Building a superpotential for the Hellmann pseudopotential, one function at a time

In the continuum in three dimensions, H = −½∇² + V(r) in atomic units, with V(r) = −1/r + 2e^(−2r)/r. Bound the lowest level E with ℓ = 0 and with ℓ = 1 by factorizing H. Errors are relative to the binding energy.

Bounds are rounded outwards (lower ones down, upper ones up). Errors come from the printed numbers, unless stated otherwise.

For ℓ = 0 and any φ(r), let A = d/dr − 1/r + φ. On reduced radial functions H = ½A†A + L, where L = V + ½(φ′ + 2φ/r − φ²), so E ≥ inf L (Barta), as A†A ≥ 0. If the solution of Au = 0 has a finite norm and energy, it gives the upper bound ⟨L⟩. Maximizing inf L is a convex problem. Of 26 candidate terms, each step adds the one that does best and can be rounded and proved in interval arithmetic, with near ties going to the shorter formula. A few of the others, picked by rank, are compared with it, using unrounded and uncertified optima. The tables give each step's bounds, L at a few radii, and the time to round and prove the lower bound. Errors are measured from the middle of the node count's interval.

1. Alone, r/√(4 + r²) leaves an error of 9.9%. Using r e^(−0.2r) instead would make it 1.6 times as large, and using r e^(−0.04r²) instead would make it 1.8 times as large. With φ = 0.77r/√(4 + r²), L = −1/r + 1.155/√(4 + r²) − 0.29645r²/(4 + r²) − 0.385r²/(4 + r²)^(3/2) + 2e^(−2r)/r ≥ −0.31, tightest at r ≈ 1.1 and 9.3. Here u = r exp(−0.77√(4 + r²)).
2. Adding e^(−2r) removes 54% of the error. That gain would be 65% as large with r e^(−0.25r²), 57% with r e^(−0.5r) and 10% with a constant. With φ = 0.746r/√(4 + r²) − 0.7e^(−2r), L = −1/r + 1.119/√(4 + r²) − 0.278258r²/(4 + r²) − 0.373r²/(4 + r²)^(3/2) + 1.3e^(−2r)/r + 0.7e^(−2r) + 0.5222r e^(−2r)/√(4 + r²) − 0.245e^(−4r) ≥ −0.295, tightest at r ≈ 0.81 and 7.4. Here u = r exp(−0.746√(4 + r²) − 0.35e^(−2r)).
3. Adding r/√(0.25 + r²) removes 94% of the error. That gain would be 99.6% as large with r/(0.25 + r²), 92% with 1/(2 + r) and 78% with r e^(−0.25r²). With φ = 0.64r/√(4 + r²) − 0.9e^(−2r) + 0.0743r/√(0.25 + r²), φ′ = 2.56/(4 + r²)^(3/2) + 1.8e^(−2r) + 0.1486/(1 + 4r²)^(3/2) and L ≥ −0.28287, tightest at r ≈ 0.73 and 2.6.
4. Adding 1/(0.5 + r) removes 89% of the error. That gain would be 93% as large with e^(−0.5r). With φ = 0.588r/√(4 + r²) − 0.8265e^(−2r) + 0.138r/√(0.25 + r²) − 0.06878/(0.5 + r), φ′ = 2.352/(4 + r²)^(3/2) + 1.653e^(−2r) + 0.276/(1 + 4r²)^(3/2) + 0.27512/(1 + 2r)² and L ≥ −0.282129, tightest at r ≈ 1.0, 2.1 and 3.7.

A validated node count gives −0.282034616 < E < −0.282034615.
step | lower | error | upper | error | L(0.4) | L(1.3) | L(2.4) | L(3.9) | L(7) | time
1 | −0.31 | 9.9% | −0.2784 | 1.3% | 0.294 | −0.307 | −0.288 | −0.297 | −0.307 | 30 ms
2 | −0.295 | 4.6% | −0.28189 | 0.051% | −0.198 | −0.283 | −0.280 | −0.288 | −0.294 | 50 ms
3 | −0.28287 | 0.30% | −0.2820304 | 0.0015% | −0.2709 | −0.28185 | −0.28283 | −0.28226 | −0.27871 | 90 ms
4 | −0.282129 | 0.033% | −0.28203437 | 0.000087% | −0.281215 | −0.282098 | −0.282121 | −0.282121 | −0.28074 | 0.1 s

Refitting without one term multiplies the final unrounded error by 290 (r/√(4 + r²)), 230 (e^(−2r)), 18 (r/√(0.25 + r²)) and 9.0 (1/(0.5 + r)). At step 3 the dual optimum (uncertified), the lowest-energy distribution that these terms can't rule out, puts probabilities 0.14 and 0.86 at r ≈ 0.780 and 2.64. Its ⟨r⟩ ≈ 2.38 and ⟨V⟩ ≈ −0.426 compare with the true 2.61 and −0.425.

For ℓ = 1, L = V + ½(φ′ + 4φ/r − φ²).

1. Alone, r/√(1 + r²) leaves an error of 1.3%. Using a constant instead would make it 3.0 times as large, and using 1/(20 + r) instead would make it 9.8 times as large. With φ = 0.492r/√(1 + r²), L = −1/r + 1.23/√(1 + r²) − 0.121032r²/(1 + r²) − 0.246r²/(1 + r²)^(3/2) + 2e^(−2r)/r ≥ −0.1217, tightest at r ≈ 3.2 and 10. Here u = r² exp(−0.492√(1 + r²)).
2. Adding e^(−r) removes 67% of the error. That gain would be 55% as large with a constant. With φ = 0.4876r/√(1 + r²) − 0.17e^(−r), L = −1/r + 1.219/√(1 + r²) − 0.11887688r²/(1 + r²) − 0.2438r²/(1 + r²)^(3/2) − 0.34e^(−r)/r + 0.085e^(−r) + 0.082892r e^(−r)/√(1 + r²) + 2e^(−2r)/r − 0.01445e^(−2r) ≥ −0.12066, tightest at r ≈ 2.1 and 6.4. Here u = r² exp(−0.4876√(1 + r²) − 0.17e^(−r)).
3. Adding r e^(−r²) removes 52% of the error. That gain would be 55% as large with r e^(−r). With φ = 0.4859r/√(1 + r²) − 0.19e^(−r) − 0.044r e^(−r²), φ′ = 0.4859/(1 + r²)^(3/2) + 0.19e^(−r) + 0.044(2r² − 1)e^(−r²) and L ≥ −0.12039, tightest at r ≈ 2.4 and 5.8.

A validated node count gives −0.12014359 < E < −0.12014358.
step | lower | error | upper | error | L(1) | L(3) | L(4.9) | L(7.6) | L(10) | time
1 | −0.1217 | 1.3% | −0.12000 | 0.12% | −0.0071 | −0.1217 | −0.1215 | −0.1216 | −0.1217 | 40 ms
2 | −0.12066 | 0.43% | −0.120132 | 0.0096% | −0.0872 | −0.12011 | −0.12051 | −0.12061 | −0.12042 | 40 ms
3 | −0.12039 | 0.21% | −0.1201421 | 0.0012% | −0.11855 | −0.12015 | −0.12032 | −0.12024 | −0.11994 | 60 ms

At step 2 the dual optimum (uncertified), the lowest-energy distribution that these terms can't rule out, puts probabilities 0.24 and 0.76 at r ≈ 2.11 and 6.36. Its ⟨r⟩ ≈ 5.34 and ⟨V⟩ ≈ −0.230 compare with the true 5.28 and −0.229.

These factorizations alone put the excitation energy between 0.16164 and 0.16199.